Bounds on the magnetization curve of the spin-1/2 Heisenberg antiferromagnet on a five-coordinated tetragonal net, J = (1, 3/4, 3/4)

Spins 1/2 sit on an infinite five-coordinated tetragonal net. Its 3D cell has eight sites (A1 to A8), and A1(0,0,1) is A1 shifted by (0,0,1) cells. Each cell's 20 bonds form three symmetry classes:
class 1, J₁ = 1: A1–A1(0,0,1), A2–A2(0,0,1), A3–A3(0,0,1), A4–A4(0,0,1), A5–A5(0,0,1), A6–A6(0,0,1), A7–A7(0,0,1), A8–A8(0,0,1) (making chains)
class 2, J₂ = 3/4: A1–A4, A2–A5(−1,0,−1), A3–A6(0,1,−1), A7–A8(1,−1,0) (making dimers)
class 3, J₃ = 3/4: A1–A2, A1–A3, A2–A8, A3–A8, A4–A5, A4–A6, A5–A7, A6–A7 (making squares)
H = Σ J Sᵢ·Sⱼ − h Σ Sᶻᵢ counts each bond once, with ħ = 1. Bound the ground-state energy per site e at every h ≥ 0, and the field h* at which all spins become polarized.

Decimal bounds and ranges are rounded outwards (lower ends down, upper ends up). Gaps and the trial energy's size come from the rounded bounds.

Let c₁, c₂, c₃ be the mean of ⟨S·S⟩ over each class, and m that of ⟨Sᶻ⟩. Then e = c₁ + (3/8)c₂ + (3/4)c₃ − hm. A piece with total spin T has Tᶻ ≤ T, so any rising line under its levels, plotted against T, is an operator inequality in Tᶻ. Averaged over the piece's symmetry copies, it holds for these means in any state. S₁, S₂, … are a piece's spins as listed, and a sum of spins shares its letter with its quantum number.

The bond A1–A1(0,0,1) has levels −3/4, 1/4 at T = 0, 1, so c₁ ≥ max[−3/4, 2m − 3/4].
The bond A1–A4 likewise gives c₂ ≥ max[−3/4, 2m − 3/4].
The bond A1–A2 likewise gives c₃ ≥ max[−3/4, 2m − 3/4].
(a) On the five-arm star {A1, A2, A3, A4, A1(0,0,1), A1(0,0,−1)}, K = S₂+…+S₆ and T = S₁+K give S₁·K = (1/2)T(T+1) − (1/2)K(K+1) − 3/8. Its lowest level for each T is −3/4, −5/4, −7/4, 5/4 at T = 0, 1, 2, 3, and Tᶻ averages to 6m. So
  2c₁ + c₂ + 2c₃ ≥ max[−7/4, 18m − 31/4].
(b) On the square {A1, A2(0,0,1), A2, A1(0,0,1)} (opposite corners first), K = S₁+S₂, L = S₃+S₄ and T = K+L give K·L = (1/2)T(T+1) − (1/2)L(L+1) − (1/2)K(K+1). Its lowest level for each T is −2, −1, 1 at T = 0, 1, 2, and Tᶻ averages to 4m. So
  2c₁ + 2c₃ ≥ max[−2, 4m − 2, 8m − 3].

Minimizing e under these, with c₁ ≤ 1/4, c₂ ≤ 1/4, c₃ ≤ 1/4 and |m| ≤ 1/2, gives a broken line:
h | optimal c₁, c₂, c₃ | optimal m | e ≥
0 to 1/2 | −3/4, 1/4, −1/4 | 0 | −27/32
1/2 to 11/4 | −5/12, −5/12, −1/4 | 1/6 | −73/96 − (1/6)h
11/4 to 17/4 | −1/4, −1/4, −1/4 | 1/4 | −17/32 − (1/4)h
above 17/4 | 1/4, 1/4, 1/4 | 1/2 | 17/32 − (1/2)h
As e is concave in h, and its slope is at least −1/2, only the corners need proof, each by a positive combination of the inequalities:
  h = 0: e = (1/4)c₁ + (3/8)(2c₁ + c₂ + 2c₃) ≥ −3/16 − 21/32 = −27/32
  h = 1/2: e = (1/4)(c₁ − 2m) + (3/8)(2c₁ + c₂ + 2c₃) ≥ −3/16 − 21/32 = −27/32
  h = 11/4: e = (1/4)(c₁ − 2m) + (3/8)(c₂ − 2m) + (3/4)(c₁ + c₃ − 2m) ≥ −3/16 − 9/32 − 3/4 = −39/32
  h = 17/4: e = (c₁ − 2m) + (3/8)(c₂ − 2m) + (3/4)(c₃ − 2m) ≥ −3/4 − 9/32 − 9/16 = −51/32

Trial states give upper bounds. In the cone state the spins have azimuth 0° at A1, 180° at A2, 180° at A3, 180° at A4, 0° at A5, 0° at A6, 180° at A7, 0° at A8, advancing by 180°, 180° and 180° per cell along the axes, and one polar angle θ. So e ≤ −(17/32) sin²θ + (17/32) cos²θ − (1/2)h cos θ, which is least at cos θ = (4/17)h, up to 1.
State 1 has all spins up: c₁ = 1/4, c₂ = 1/4, c₃ = 1/4 and m = 1/2, so e ≤ 17/32 − (1/2)h.

The pieces are added one at a time below. Gaps are relative to 0.531, the size of the trial energy at h = 0. The last column is what the inequalities allow once e is at most the trial energy, before that is rounded.
h | e ≥ from bonds | with (a) | with (b) | e ≤ | gap | m over its saturated value
0 | −1.594 | −0.844 | −0.844 | −0.531 (cone) | 59% | ≤ 0.50
1 | −1.594 | −0.944 | −0.928 | −0.590 (cone) | 64% | ≤ 0.62
2 | −1.594 | −1.144 | −1.094 | −0.766 (cone) | 62% | ≤ 0.74
3 | −1.594 | −1.344 | −1.282 | −1.060 (cone) | 42% | 0.17 to 0.86
4 | −1.594 | −1.544 | −1.532 | −1.472 (cone) | 11% | 0.40 to 0.98

Above h = 17/4 the lower bound equals the polarized state's energy, so h* ≤ 17/4 = 4.25. The cone is lower than that state up to h = 17/4. So h* = 17/4 exactly.